Gap at charge neutrality of a Dirac cone in an oblique superlattice with plane group p2

In the infinite plane, H = σ·p + U + mσz with p = −i∇ and

U = 0.3 C₁ + 0.2 C₂
m = 0.3
C₁ = cos x
C₂ = cos y

The coordinates are the phases of the reciprocal basis vectors b₁ and b₂, the second anticlockwise of the first, and energies are in units of ħ|b₁| times the cone's velocity. Reciprocal vectors G = (h, j) have integer entries, and |G|² = h² + 0.5hj + 1.5j². Number the bands in order as …, −1, 1, …, continuing from the bare cones. Bound Δ = min E₁(k) − max E₋₁(k). Γ is the point k = 0.

Bounds, including those on ‖W‖ and |k| below, are rounded outwards (lower ones down, upper ones up). Percentages and bounds on Δ come from the printed numbers.

Term-by-term estimates bound the two entries of W = U + mσz: −0.2 ≤ 0.3 + 0.3 C₁ + 0.2 C₂ ≤ 0.8 and −0.8 ≤ −0.3 + 0.3 C₁ + 0.2 C₂ ≤ 0.2. So ‖W‖ ≤ 0.8.

H has no lowest level, so a truncated matrix A gives no bound by itself. In the window |E| < 0.73, and for |k| ≤ 0.723, an omitted wave keeps a margin d = |G| − 0.723 − 0.8 − 0.73. If every d is positive, the omitted block of H − E has an inverse between ±1/d, even while W is being switched on. So by the Schur complement, with N states kept, bands −1 and 1 lie between levels N/2 and N/2 + 1 of A − R and the same levels of A + R, where R = Σ W|p⟩⟨p|W/d over the omitted states. A bound counts only if it falls inside the window. Where a coarse search puts the edges:

states | least d | E₋₁ at (0, 0), in A | certified | E₁ at (0, 0), in A | certified
18 | (√4 − 0.723) − 1.53 ≈ −0.25 | −0.2660 | no bound | 0.2660 | no bound
46 | (√9 − 0.723) − 1.53 ≈ 0.75 | −0.26535 | [−0.26537, −0.26533] | 0.26535 | [0.26533, 0.26537]

In A, E₋₁ is too low with 18 states, and E₁ is too high with 18 states. The lattice's symmetries, with the spin turned to match, leave 1/2 of the zone, a polygon with corners (3/23, −12/23), (−3/23, 12/23), (14/23, −10/23), (9/23, 10/23) and (9/23, −13/23).

k | bare cones | E₋₁ | E₁
(0, 0) | 0, 0 | [−0.266, −0.265] | [0.265, 0.266]
(1/2, 0) | −0.50, 0.50 | [−0.485, −0.484] | [0.484, 0.485]
(0, 1/2) | −0.61, 0.61 | [−0.578, −0.577] | [0.577, 0.578]
(1/2, −1/2) | −0.71, 0.71 | [−0.631, −0.629] | [0.629, 0.631]
(3/23, −12/23) | −0.63, 0.63 | [−0.585, −0.584] | [0.584, 0.585]
(14/23, −10/23) | −0.72, 0.72 | [−0.618, −0.616] | [0.616, 0.618]

A is affine in k. On a triangle, the top Ritz value of A + R in the centre's states up to band −1 is convex, and so greatest at a corner. Six triangles give E₋₁ ≤ −0.213:

corners | top Ritz value there
(−3/46, 6/23), (−3/23, 12/23), (9/46, 5/23) | −0.378, −0.564, −0.377
(0, 0), (−3/46, 6/23), (9/46, 5/23) | −0.213, −0.364, −0.393
(3/23, −12/23), (0, 0), (9/23, 10/23) | −0.260, −0.226, −0.345
(3/23, −12/23), (14/23, −10/23), (9/23, −13/23) | −0.549, −0.584, −0.614
(3/23, −12/23), (14/23, −10/23), (9/23, 10/23) | −0.372, −0.551, −0.216
(9/46, 5/23), (−3/23, 12/23), (9/23, 10/23) | −0.400, −0.530, −0.587

For E₁, add to A − R a large multiple of the projector on the centre's states up to band −1. By its rank, the least eigenvalue is still at most the level that bounds E₁. That is concave, and so least at a corner. Six triangles give E₁ ≥ 0.210:

corners | least eigenvalue there
(−3/46, 6/23), (−3/23, 12/23), (9/46, 5/23) | 0.378, 0.563, 0.376
(0, 0), (−3/46, 6/23), (9/46, 5/23) | 0.213, 0.364, 0.392
(3/23, −12/23), (0, 0), (9/23, 10/23) | 0.255, 0.225, 0.340
(3/23, −12/23), (14/23, −10/23), (9/23, −13/23) | 0.548, 0.584, 0.614
(3/23, −12/23), (14/23, −10/23), (9/23, 10/23) | 0.368, 0.549, 0.210
(9/46, 5/23), (−3/23, 12/23), (9/23, 10/23) | 0.400, 0.529, 0.586

Conversely, E₋₁ ≥ −0.265366 at Γ and E₁ ≤ 0.265366 there too, so Δ ≤ 0.530732. The slack is the distance to that, as a share of its size. Now bisect the worst cell repeatedly, each half keeping its parent's bound if that is better.

triangles | max E₋₁ ≤ | min E₁ ≥ | Δ ≥ | slack | time
6 + 6 | −0.213 | 0.210 | 0.423 | 20% | 62 ms
24 + 24 | −0.256 | 0.256 | 0.512 | 3.5% | 0.3 s
100 + 100 | −0.265339 | 0.265339 | 0.530678 | 0.010% | 1.4 s

So 0.530678 ≤ Δ ≤ 0.530732. Discarding the cells whose bounds rule them out puts the maximum within 0.008 of Γ and the minimum within 0.008 of Γ, up to symmetry.